Casimir bounds for a Heisenberg magnet on an infinite decorated chain of five sites per cell

Site i has spin sᵢ and spin vector Sᵢ (ħ = 1). H is the sum of h over all shifts of the site numbers by multiples of 5. Enclose the ground-state energy per cell, e₀, for
  (a) h = 3S₁·S₃ + S₁·S₇ + 2S₂·S₄ + 3S₃·S₄ + 3S₃·S₅ + 2S₄·S₇ + S₄·S₉ + 3S₅·S₈, with all spins 1/2
  (b) h = 3S₁·S₃ + S₁·S₇ + 2S₂·S₄ + 3S₃·S₄ + 3S₃·S₅ + 3S₄·S₇ + S₄·S₉ + 2S₅·S₈, with spin 1 on site 1; 3/2 on sites 2, 3 and 4; 2 on site 5
  (c) h = 2S₁·S₃ + 2S₁·S₇ + S₂·S₄ + 2S₃·S₄ + S₃·S₅ + S₄·S₇ + 2S₄·S₉ + S₅·S₈, with spin 1 on sites 1 and 2; 1/2 on sites 3, 4 and 5

Bounds are rounded outwards (lower ones down, upper ones up). Percentages come from the rounded numbers as printed.

(a) Giving each term its own lowest eigenvalue, e₀ ≥ −27/2. Larger blocks can do better, and the addition of angular momenta solves some of them. Translates of a term count as the same term.

If the spins of two groups of sites add up to p ≥ q, the scalar product of their spin vectors is at least −q(p + 1). Allowing stars (a site with some of its neighbours), write h as the sum of the left sides in
  (1/2)S₇·(S₄ + S₉) ≥ −(1/2)·(1/2)·2 = −1/2
  S₇·(S₁ + S₄ + S₉) ≥ −(1/2)·(5/2) = −5/4
  (1/2)S₈·(S₅ + S₆ + S₁₀) ≥ −(1/2)·(1/2)·(5/2) = −5/8
  (5/2)S₈·(S₅ + S₆ + S₉ + S₁₀) ≥ −(5/2)·(1/2)·3 = −15/4
  (1/2)S₉·(S₄ + S₇ + S₈ + S₁₂ + S₁₄) ≥ −(1/2)·(1/2)·(7/2) = −7/8
The shared terms add up: 1/2 + 1 + 1/2 = 2 for S₄·S₇, S₂·S₄; 1/2 + 5/2 = 3 for S₅·S₈, S₁·S₃, S₃·S₅; 5/2 + 1/2 = 3 for S₃·S₄; (1/2)·2 = 1 for S₄·S₉. So e₀ ≥ −7.

Over all pairs of a group with total spin S, Σ Sᵢ·Sⱼ = [S(S+1) − Σ sᵢ(sᵢ+1)]/2. Allowing fully connected groups, write h as the sum of the left sides in
  S₇·(S₁ + S₄ + S₉) ≥ −5/4
  3S₈·(S₅ + S₆ + S₉ + S₁₀) ≥ −3·(1/2)·3 = −9/2
  S₄·S₇ + S₄·S₉ + S₇·S₉ ≥ (3/4 − 3·(3/4))/2 = −3/4
Here 1 + 1 = 2 for S₄·S₇, S₂·S₄. So e₀ ≥ −13/2 = −6.5. Allowing bipartite blocks (two groups with every bond between them) gains nothing.

For an upper bound, take the state, repeated every five sites, with
  S₅ + S₆ + S₉ (spin 3/2) and S₈ + S₁₂ (spin 1) coupled to spin 1/2 up, with scalar product −5/2 and ⟨S₅ᶻ⟩ = ⟨S₆ᶻ⟩ = ⟨S₉ᶻ⟩ = 5/18, ⟨S₈ᶻ⟩ = ⟨S₁₂ᶻ⟩ = −1/6
In a group of sites at its largest spin p, Sᵢ acts as sᵢ/p times the group's spin, and an inner bond gives sᵢsⱼ. The moments follow from a rule: if spins p and q are coupled to total spin S with Sᶻ = S, the first has the mean z component [S(S+1) + p(p+1) − q(q+1)]/(2S + 2). A bond between separate factors of the state gives ⟨Sᵢᶻ⟩⟨Sⱼᶻ⟩. This gives ⟨h⟩ = 3·(−5/12) − 5/12 + 2·(−1/6)·(5/18) + 3·(−5/12) + 3·(−1/6)·(5/18) + 2·(−5/12) + (5/18)·(5/18) + 3·(−5/12) = −835/162 ≤ −5.1543.

Hence −6.5 ≤ e₀ ≤ −5.1543, a gap of 26% of the trial energy's depth below the spectrum's mean (at 0).

(b) Term by term, e₀ ≥ −265/4.

Allowing stars, write h as the sum of the left sides in
  S₇·S₄ ≥ −(3/2)·(5/2) = −15/4
  S₇·(S₁ + S₄ + S₉) ≥ −(3/2)·5 = −15/2
  S₃·(S₁ + S₅) ≥ −(3/2)·4 = −6
  2S₈·(S₅ + S₆ + S₉ + S₁₀) ≥ −2·(3/2)·(15/2) = −45/2
  (1/2)S₄·(S₂ + S₃ + S₇) ≥ −(1/2)·(3/2)·(11/2) = −33/8
  (1/2)S₉·(S₄ + S₇ + S₈ + S₁₂ + S₁₄) ≥ −(1/2)·(3/2)·(17/2) = −51/8
Here 1 + 1 + 1/2 + 1/2 = 3 for S₄·S₇; 1 + 1/2 + 1/2 = 2 for S₂·S₄; 1 + 2 = 3 for S₁·S₃, S₃·S₅; 2 + 1/2 + 1/2 = 3 for S₃·S₄; (1/2)·2 = 1 for S₄·S₉. So e₀ ≥ −201/4 = −50.25.

Allowing fully connected groups, write h as the sum of the left sides in
  S₇·S₄ ≥ −15/4
  S₇·(S₁ + S₄ + S₉) ≥ −15/2
  S₃·(S₁ + S₄ + S₅) ≥ −(3/2)·(11/2) = −33/4
  2S₈·(S₅ + S₆ + S₉ + S₁₀) ≥ −45/2
  S₄·S₇ + S₄·S₉ + S₇·S₉ ≥ (3/4 − 3·(15/4))/2 = −21/4
Here 1 + 1 + 1 = 3 for S₄·S₇; 1 + 1 = 2 for S₂·S₄; 1 + 2 = 3 for S₁·S₃, S₃·S₄, S₃·S₅. So e₀ ≥ −189/4 = −47.25. Allowing bipartite blocks gains nothing.

For an upper bound, take the state, repeated every five sites, with
  S₁ᶻ = 1, S₂ᶻ = S₃ᶻ = −3/2, S₄ᶻ = 3/2, S₅ᶻ = 2
This gives ⟨h⟩ = 3·(−3/2) − 3/2 + 2·(−3/2)·(3/2) + 3·(−3/2)·(3/2) + 3·(−3/2)·2 + 3·(3/2)·(−3/2) + (3/2)·(3/2) + 2·2·(−3/2) = −147/4 = −36.75.

Hence −47.25 ≤ e₀ ≤ −36.75, a gap of 29% of the trial energy's depth below the spectrum's mean (at 0).

(c) Term by term, e₀ ≥ −25/2.

Allowing stars, write h as the sum of the left sides in
  S₁·S₇ ≥ −1·2 = −2
  S₁·(S₃ + S₇) ≥ −1·(5/2) = −5/2
  S₈·(S₅ + S₆ + S₉ + S₁₀) ≥ −(1/2)·(7/2) = −7/4
  S₉·(S₄ + S₇ + S₈ + S₁₂ + S₁₄) ≥ −(1/2)·(9/2) = −9/4
Here 1 + 1 = 2 for S₁·S₇, S₁·S₃, S₃·S₄; 1·2 = 2 for S₄·S₉. So e₀ ≥ −17/2 = −8.5. Allowing fully connected groups gains nothing. Allowing bipartite blocks gains nothing.

For an upper bound, take the state, repeated every five sites, with
  S₃ + S₇ (spin 3/2) and S₁ + S₄ (spin 3/2) coupled to spin 0, with scalar product −15/4
  S₅ᶻ = 1/2
This gives ⟨h⟩ = 2·(−5/6) + 2·(−5/3) + 2·(−5/12) − 5/6 = −20/3 ≤ −6.6666.

Hence −8.5 ≤ e₀ ≤ −6.6666, a gap of 28% of the trial energy's depth below the spectrum's mean (at 0).